Lehmann's bounds on three ¹A₁ levels of Li₂He⁶⁺ (isosceles triangle with apex angle 90°, R = 1.5 bohr)

Two electrons move in the continuum around fixed nuclei: Li(1) and Li(2) are each a distance R from He, at an angle of 90°, where R = 1.5. In atomic units Ĥ = h₁ + h₂ + 1/r₁₂, with h = −∇²/2 − 3/r_Li(1) − 2/r_He − 3/r_Li(2). Energies omit the nuclear repulsion, 2·6/1.5 + 9/2.121 ≈ 12.243. The point group is C2v, with Li(1) at (0, 1.06, −0.27), He at (0, 0, 0.80) and Li(2) at (0, −1.06, −0.27). In the sector ¹A₁ (totally symmetric), the levels are E₀ ≤ E₁ ≤ …, with each multiplet counted once. Enclose the lowest few together.

Energy bounds are rounded outwards (lower ones and ρ down, upper ones up), and certified gaps are rounded up. Heights above E₀ and their percentages come from the printed bounds.

The states of h below −1.59 are counted by the eigenvalues above 1 of its Birman–Schwinger kernel. Expanding that in 1950 Sturmians, with a bound on the rest, shows that eigenvalue number 28 is at most 0.981, so there are only 27: 11×a₁ + 7×b₂ + 6×b₁ + 3×a₂. Gaussian orbitals |i⟩ approximate those, and 5×a₁ + 4×b₂ + 3×b₁ + a₂ more allow for correlation. Bounds on their residuals prove h ≥ Σ eᵢ|i⟩⟨i| − 1.59(1 − P), where P projects on all 40. These are the main ones used below, with their radius about the centre of charge, their mean inverse distance from each kind of centre (which shows where they sit) and their e:

orbital | √⟨r²⟩ | ⟨1/r_Li(1)⟩ | ⟨1/r_He⟩ | e
1a₁ | 1.12 | 1.60 | 0.83 | −7.470
1b₂ | 1.20 | 1.78 | 0.69 | −7.219
2a₁ | 1.07 | 0.88 | 2.06 | −5.715
3a₁ | 1.32 | 0.86 | 0.73 | −3.966
2b₂ | 1.6 | 0.74 | 0.84 | −3.452
4a₁ | 2.0 | 0.62 | 0.60 | −3.224

Without repulsion a configuration has its bare energy, the sum of its e. A state with an electron outside P is only known to lie above −7.470 − 1.59 = −9.060, a ceiling on every bound from these orbitals. Bazley's projection restores part of the repulsion: by Cauchy–Schwarz, 1/r₁₂ is at least the operator that is (Q r₁₂ Q)⁻¹ on a set Q of configurations and 0 elsewhere, so that replacement lowers every level.

Alone in Q, a configuration is lifted by 1/⟨r₁₂⟩, which is less than its true ⟨1/r₁₂⟩, while the others stay at their bare energies. The lowest few are:

sector | configuration | bare | ⟨r₁₂⟩ | bare + 1/⟨r₁₂⟩ | ⟨1/r₁₂⟩
¹A₁ | (1a₁)² | −7.470 − 7.470 = −14.940 | 1.391 | −14.22 | 1.11
¹A₁ | (1b₂)² | −7.219 − 7.219 = −14.438 | 1.433 | −13.74 | 1.21
¹A₁ | 1a₁ 2a₁ | −7.470 − 5.715 = −13.185 | 1.410 | −12.48 | 0.985
¹A₁ | 1a₁ 3a₁ | −7.470 − 3.966 = −11.436 | 1.517 | −10.78 | 0.904
¹A₁ | (2a₁)² | −5.715 − 5.715 = −11.430 | 1.142 | −10.55 | 1.27
¹A₁ | 1a₁ 4a₁ | −7.470 − 3.224 = −10.694 | 2.065 | −10.21 | 0.642
¹A₁ | 1b₂ 2b₂ | −7.219 − 3.452 = −10.671 | 1.827 | −10.12 | 0.759

That projection supplies a ρ ≤ Eₙ. Take the lowest n Ritz functions ψ of K correlated Gaussians, with upper bounds λ and residuals r = (Ĥ − λ)ψ. If their matrix of (Ĥ − x)(Ĥ − ρ) has k negative eigenvalues, then at least k levels lie between x and ρ, so Eₙ₋ₖ > x. That is Lehmann's bound. Even with half its kinetic energy, h is certified to stay above −14. So with T the electrons' kinetic energy and any s > 0, Ĥ + c ≥ (T + s)/2 for c = 28 + s/2. Dividing the product by Ĥ + c gives a weighted bound, in which (ρ + c)μ takes the place of ‖r‖² when x is near λ, for a certified μ ≥ 2⟨r|(T + s)⁻¹|r⟩. For comparison, "one by one" estimates the gap from applying that to single functions from the top down, each taking as its ρ the better of the result for the level above and Bazley's bound on it.

¹A₁ has 16·17/2 (a₁⊗a₁) + 11·12/2 (b₂⊗b₂) + 9·10/2 (b₁⊗b₁) + 4·5/2 (a₂⊗a₂) = 257 configurations. With Q made from the lowest orbitals:

orbitals | size of Q | E₀ ≥ | E₁ ≥ | E₂ ≥ | E₃ ≥
1 | 1 | −14.438 | −14.221 | −13.185 | −11.436
2 | 2 | −14.266 | −13.341 | −13.185 | −11.436
3 | 4 | −14.263 | −13.319 | −12.363 | −11.436
4 | 7 | −14.257 | −13.303 | −12.357 | −10.740
6 | 10 | −14.257 | −13.298 | −12.342 | −10.738
9 | 20 | −14.250 | −13.287 | −12.334 | −10.734
13 | 35 | −14.249 | −13.269 | −12.316 | −10.712
27 | 121 | −14.246 | −13.255 | −12.307 | −10.692
33 | 183 | −14.242 | −13.232 | −12.276 | −10.657
40 | 257 | −14.237 | −13.175 | −12.244 | −10.647

Take n = 3, ρ = −10.647, s = 5 and c = 30.5. In brackets is each Ritz value's gap to its weighted lower bound, with both rounded outwards:

K | λ₀ | λ₁ | λ₂ | seconds
12 | −14.136 (0.761) | −12.989 (1.156) | −12.058 (1.746) | 0.8
24 | −14.193 (0.132) | −13.045 (0.255) | −12.120 (0.536) | 1.6
48 | −14.202 (0.025) | −13.058 (0.052) | −12.138 (0.125) | 4.1
96 | −14.2041 (0.0033) | −13.0608 (0.0069) | −12.142 (0.017) | 13
192 | −14.20434 (0.00038) | −13.06116 (0.00083) | −12.1432 (0.0021) | 49
384 | −14.204367 (0.000052) | −13.06120 (0.00012) | −12.14333 (0.00026) | 180

At K = 384, the certified gaps compare with the estimates from the matrix's diagonal alone:

level | ‖r‖²/(ρ − λ) | unweighted gap | μ(ρ + c)/(ρ − λ) | weighted gap | one by one
E₀ | 0.632/3.557367 ≈ 0.18 | 0.19 | 9.09×10⁻⁶·19.853/3.557367 ≈ 5.1×10⁻⁵ | 0.000052 | 0.00014
E₁ | 0.584/2.41420 ≈ 0.24 | 0.25 | 1.34×10⁻⁵·19.853/2.41420 ≈ 0.00011 | 0.00012 | 0.00027
E₂ | 0.551/1.49633 ≈ 0.37 | 0.37 | 1.87×10⁻⁵·19.853/1.49633 ≈ 0.00025 | 0.00026 | 0.00025

level | leading configurations (uncertified) | best enclosure | height above E₀
E₀ | (1a₁)² 72%, (1b₂)² 27% | [−14.204419, −14.204367] | —
E₁ | (1b₂)² 60%, (1a₁)² 23% | [−13.06132, −13.06120] | [1.143047, 1.143219] (±0.0075%)
E₂ | 1a₁ 2a₁ 83%, (1b₂)² 10% | [−12.14359, −12.14333] | [2.060777, 2.061089] (±0.0076%)